A polyomino of 13 squares in the magnetic field B = 1.5

■ · · · ·
■ ■ · · ·
■ ■ ■ · ·
■ ■ ■ ■ ■
■ ■ · · ·

These unit squares have the origin at the picture's lower left corner. Bound the lowest eigenvalue λ₁ of the continuum (−i∇ − A)², with curl A = B and hard walls.

Bounds, including that on |A|, are rounded outwards (lower ones down, upper ones up). Percentages come from the printed bounds.

The flux is 1.5×13/2π = 3.10 quanta. Take A = B(−0.1x − 0.6y + 1.5, 0.4x + 0.1y − 0.6).

hull corner | A/B | squared
(0, 5) | (−1.5, −0.1) | 2.26
(0, 0) | (1.5, −0.6) | 2.61
(2, 0) | (1.3, 0.2) | 1.73
(5, 1) | (0.4, 1.5) | 2.41
(5, 2) | (−0.2, 1.6) | 2.6
(1, 5) | (−1.6, 0.3) | 2.65

So |A| ≤ 1.63B, and by the triangle inequality no √λₙ moves faster than 1.63 per unit of B. If the bound so carried for level n exceeds Ritz value n − 1, Lehmann–Goerisch restores tight lower bounds below n. Each step thus spends at least one level. At B = 0, where Lehmann–Goerisch starts the chain from Liu's bound on a higher level, 2.2608 ≤ λ₁ ≤ 2.2611. Each row carries one bound to the next field, checks it against the Ritz value below it, and encloses λ₁ there.

at the old B | new B | carried bound | Ritz | λ₁
λ₂₈ ≥ 36.15 | 0.02 | (√36.15 − 0.0326)² ≥ 35.75 | λ₂₇ ≤ 35.13 | 2.260 to 2.262
λ₂₇ ≥ 34.86 | 0.06 | (√34.86 − 0.0652)² ≥ 34.09 | λ₂₆ ≤ 33.55 | 2.261 to 2.262
λ₂₆ ≥ 33.31 | 0.1 | (√33.31 − 0.0652)² ≥ 32.56 | λ₂₅ ≤ 32.04 | 2.262 to 2.263
λ₂₅ ≥ 31.73 | 0.14 | (√31.73 − 0.0652)² ≥ 30.99 | λ₂₄ ≤ 30.52 | 2.263 to 2.264
λ₂₃ ≥ 29.83 | 0.2 | (√29.83 − 0.0978)² ≥ 28.77 | λ₂₂ ≤ 28.58 | 2.266 to 2.267
λ₂₂ ≥ 28.35 | 0.24 | (√28.35 − 0.0652)² ≥ 27.65 | λ₂₁ ≤ 27.36 | 2.268 to 2.270
λ₂₁ ≥ 27.16 | 0.27 | (√27.16 − 0.0489)² ≥ 26.65 | λ₂₀ ≤ 26.49 | 2.270 to 2.272
λ₂₀ ≥ 26.29 | 0.33 | (√26.29 − 0.0978)² ≥ 25.29 | λ₁₉ ≤ 25.00 | 2.275 to 2.277
λ₁₉ ≥ 24.87 | 0.36 | (√24.87 − 0.0489)² ≥ 24.38 | λ₁₈ ≤ 24.10 | 2.278 to 2.280
λ₁₈ ≥ 23.93 | 0.42 | (√23.93 − 0.0978)² ≥ 22.98 | λ₁₇ ≤ 22.77 | 2.285 to 2.286
λ₁₇ ≥ 22.61 | 0.43 | (√22.61 − 0.0163)² ≥ 22.45 | λ₁₆ ≤ 22.14 | 2.286 to 2.287
λ₁₆ ≥ 22.01 | 0.55 | (√22.01 − 0.1956)² ≥ 20.21 | λ₁₅ ≤ 20.05 | 2.302 to 2.304
λ₁₅ ≥ 20.01 | 0.59 | (√20.01 − 0.0652)² ≥ 19.43 | λ₁₄ ≤ 19.25 | 2.309 to 2.310
λ₁₄ ≥ 19.15 | 0.68 | (√19.15 − 0.1467)² ≥ 17.88 | λ₁₃ ≤ 17.78 | 2.324 to 2.326
λ₁₃ ≥ 17.70 | 0.75 | (√17.70 − 0.1141)² ≥ 16.75 | λ₁₂ ≤ 16.57 | 2.338 to 2.339
λ₁₂ ≥ 16.51 | 0.83 | (√16.51 − 0.1304)² ≥ 15.46 | λ₁₁ ≤ 15.35 | 2.356 to 2.357
λ₁₁ ≥ 15.27 | 0.89 | (√15.27 − 0.0978)² ≥ 14.51 | λ₁₀ ≤ 14.40 | 2.370 to 2.371
λ₁₀ ≥ 14.33 | 1 | (√14.33 − 0.1793)² ≥ 13.00 | λ₉ ≤ 12.95 | 2.398 to 2.399
λ₉ ≥ 12.82 | 1.05 | (√12.82 − 0.0815)² ≥ 12.24 | λ₈ ≤ 12.14 | 2.412 to 2.413
λ₈ ≥ 12.07 | 1.08 | (√12.07 − 0.0489)² ≥ 11.73 | λ₇ ≤ 11.63 | 2.421 to 2.422
λ₇ ≥ 11.57 | 1.17 | (√11.57 − 0.1467)² ≥ 10.59 | λ₆ ≤ 10.43 | 2.448 to 2.450
λ₆ ≥ 10.36 | 1.27 | (√10.36 − 0.163)² ≥ 9.337 | λ₅ ≤ 9.217 | 2.481 to 2.483
λ₅ ≥ 9.140 | 1.41 | (√9.140 − 0.2282)² ≥ 7.812 | λ₄ ≤ 7.719 | 2.532 to 2.533
λ₄ ≥ 7.677 | 1.5 | (√7.677 − 0.1467)² ≥ 6.885 | λ₃ ≤ 5.806 | 2.56736 to 2.56770

After 24 steps with 1761 quintic functions (15 s), 2.56736 ≤ λ₁ ≤ 2.56770, a width of 0.11% of the magnetic shift, which is about 2.56770 − 2.2608 = 0.3069. Also 4.289 ≤ λ₂ ≤ 4.291 and 5.802 ≤ λ₃ ≤ 5.806. The Landau bound λ₁ ≥ B reaches 58% of λ₁, and the diamagnetic bound, which is the field-free 2.2608, reaches 88%. Uncertified, the field-free state has the position covariance C ≈ [0.267, −0.010; −0.010, 0.400], so its shift B² det C/tr C ≈ 0.360 in the best linear gauge is 1.17 times the true one.